Finite-size gap criteria for a qutrit chain with a matrix-product ground state

On an infinite chain with the states |0⟩, |1⟩, |2⟩, Ω has amplitudes ⋯A(s₁)A(s₂)⋯, where
A(0) = [[1,0], [−1,1]]
A(1) = [[1,−1], [1,0]]
A(2) = [[2,0], [2,1]]
In H = Σhᵢ, each h projects 2 adjacent sites on the kernel of their density matrix in Ω. Bound the bulk gap Δ.

All bounds are rounded outwards (lower ones down, upper ones up). The percentage width comes from the printed bounds, as does the factor after “at least”, which is rounded down.

The entries of A(s₁)A(s₂) give the 2-site states that occur in Ω:
(1,1): |00⟩ + |01⟩ + 2|02⟩ + 2|10⟩ + 2|20⟩ + 2|21⟩ + 4|22⟩
(1,2): −|01⟩ − |10⟩ − |11⟩ − |12⟩ − 2|21⟩
(2,1): −2|00⟩ + |10⟩ + |11⟩ + 2|12⟩ + |20⟩ + 3|21⟩ + 6|22⟩
(2,2): |00⟩ + |01⟩ + |02⟩ − |11⟩ + |20⟩ − 2|21⟩ + |22⟩
They span 4 of 9 dimensions. Products of length 2 span all 2×2 matrices and 3 sites have exactly 4 zero-energy states. So on any longer stretch those differ only by their end indices, and Ω is the infinite chain's only one. The range of h is the orthogonal complement, spanned by these vectors:
|00⟩ − |01⟩ + |12⟩
|02⟩ − |10⟩ + |11⟩
|00⟩ + |01⟩ − |02⟩ − |12⟩ − 2|20⟩ + |22⟩
2|02⟩ − |10⟩ − 2|11⟩ + |12⟩ − 2|20⟩ + |21⟩
|00⟩ + |01⟩ − |02⟩ − 3|10⟩ − 2|11⟩ + |20⟩ + 2|21⟩

H² is H plus anticommutators, and only those of overlapping terms can be negative. Projectors obey {h₁,h₂} ≥ −c(h₁ + h₂), where c² is the largest eigenvalue x < 1 of h₁h₂. Its distinct blocks with such an x above 0:
On the 27 states connected to |000⟩ h₁ and h₂ have ranks 15 and 15; x = 0.606
So c ≤ 0.779: H² ≥ (1 − 2c)H has coefficient −0.558 and fails.

Finite-size criteria. Let εₘ be the least nonzero level of m consecutive terms. Here ε₅ ≥ 0.0910, so for weights wⱼ the translates of (Σwⱼhⱼ)² sum to at least ε₅(Σwⱼ)²H/5, by Cauchy–Schwarz. That sum counts the products of terms n apart with weight qₙ = Σwⱼwⱼ₊ₙ. Compared with q₁H², it lacks only products of commuting terms, which are ≥ 0, and h² = h bounds its excess.
Knabe's flat weights: w = (1, 1, 1, 1, 1), q = (5, 4, 3, 2, 1), so 4H² + H ≥ (5²/5)·0.0910H, which is empty unless ε₅ > 1/5.
Gosset and Mozgunov's j(m + 1 − j): w = (5, 8, 9, 8, 5), q = (259, 224, 154, 80, 25), so 224H² + 35H ≥ (35²/5)·0.0910H, which is empty unless ε₅ > 1/7.

The transfer map E(X) = ΣA(s)XA(s)ᵀ is [[6,−1,−1,1], [4,3,−1,0], [4,−1,3,0], [6,1,1,2]] on X₁₁,X₁₂,X₂₁,X₂₂. From (x − 4)(x − 6)(x² − 4x + 6) = 0 its top eigenvalue is λ = 6, with left eigenvector L = [[16,−3], [−3,4]] and right R = [[1,1], [1,2]]. The next in modulus is 4, so the correlation length is 2.47.

One site has density matrix [[20,0,27], [0,20,9], [27,9,68]]/108. A single mode Σₓe^(ikx)(Oₓ − ⟨O⟩)Ω is orthogonal to Ω, so Δ is at most its energy f/S, where f and S are the Fourier sums over all x of ⟨O₀†HOₓ⟩ and of the connected Cₓ = ⟨O₀†Oₓ⟩:
O | ⟨O⟩ | C₀, C₁, C₂ | f | k | S | Δ ≤
|0⟩⟨0| | 5/27 | 110/729, 35/2916, 37/5832 | 0.19673 − 0.053667 cos k | 0 | 841/4374 | 0.745
|0⟩⟨1| | 0 | 5/27, 5/162, 5/243 | 0.2126 − 0.07121 cos k | 0 | 10/27 | 0.382
|0⟩⟨2| | 1/4 | 245/432, 35/1296, 4/243 | 0.7887 − 0.2062 cos k | 0 | 307/432 | 0.820
|1⟩⟨0| | 0 | 5/27, 5/162, 5/243 | 0.1708 − 0.04637 cos k | 0 | 10/27 | 0.336
|1⟩⟨1| | 5/27 | 110/729, 35/2916, −17/5832 | 0.1549 − (259/8019) cos k | 0 | 679/4374 | 0.790
|1⟩⟨2| | 1/12 | 269/432, 65/1296, 187/3888 | 0.596 − 0.131 cos k | 0 | 145/144 | 0.462
|2⟩⟨0| | 1/4 | 53/432, 35/1296, 4/243 | 463/5049 − 0.0297 cos k | 0 | 115/432 | 0.233
|2⟩⟨1| | 1/12 | 77/432, 65/1296, 187/3888 | 62/561 − 0.0335 cos k | 0 | 9/16 | 0.137
|2⟩⟨2| | 17/27 | 170/729, 35/729, 5/729 | 758/4131 − 0.0381 cos k | 0 | 710/2187 | 0.448
Optimizing a plane wave of one tensor B that replaces the A's on 1, 2, 3, 4, 5 sites (8, 24, 72, 216, 648 parameters, 2 s) gives Δ ≤ 0.0448, 0.0417, 0.0412, 0.0411, 0.0410 at k = 0.

The lower bounds from each length follow, but no length makes a finite-size criterion positive. A semidefinite program also finds a γ for which H² − γH splits into positive m-term pieces and positive distant products, so Δ ≥ γ.
m | largest matrix | εₘ ≥ | unknowns in the program | γ | seconds
2 | 27 | 0.2215 | 15 | fails (≈ −0.31) | 0.01
3 | 81 | 0.1450 | 276 | 0.00377 | 0.1
4 | 243 | 0.1102 | 3003 | 0.0344 | 9.9
5 | 729 | 0.0910 | – | not run | 0.5

So 0.0344 ≤ Δ ≤ 0.0410, a width of 16% of the upper bound. The level ε₅ exceeds Δ by a factor of at least 2.2.

Multiplying A(2) by t and rebuilding h gives these brackets, from γ on 3 terms and B on 4 sites:
t | correlation length | Δ
1/3 | 2.73 | 0.0170 to 0.0222
1/2 | 2.94 | 0.0291 to 0.0366
1 | 2.47 | 0.00377 to 0.0411
2 | 1.71 | 0 to 0.0161
3 | 1.56 | 0 to 0.00981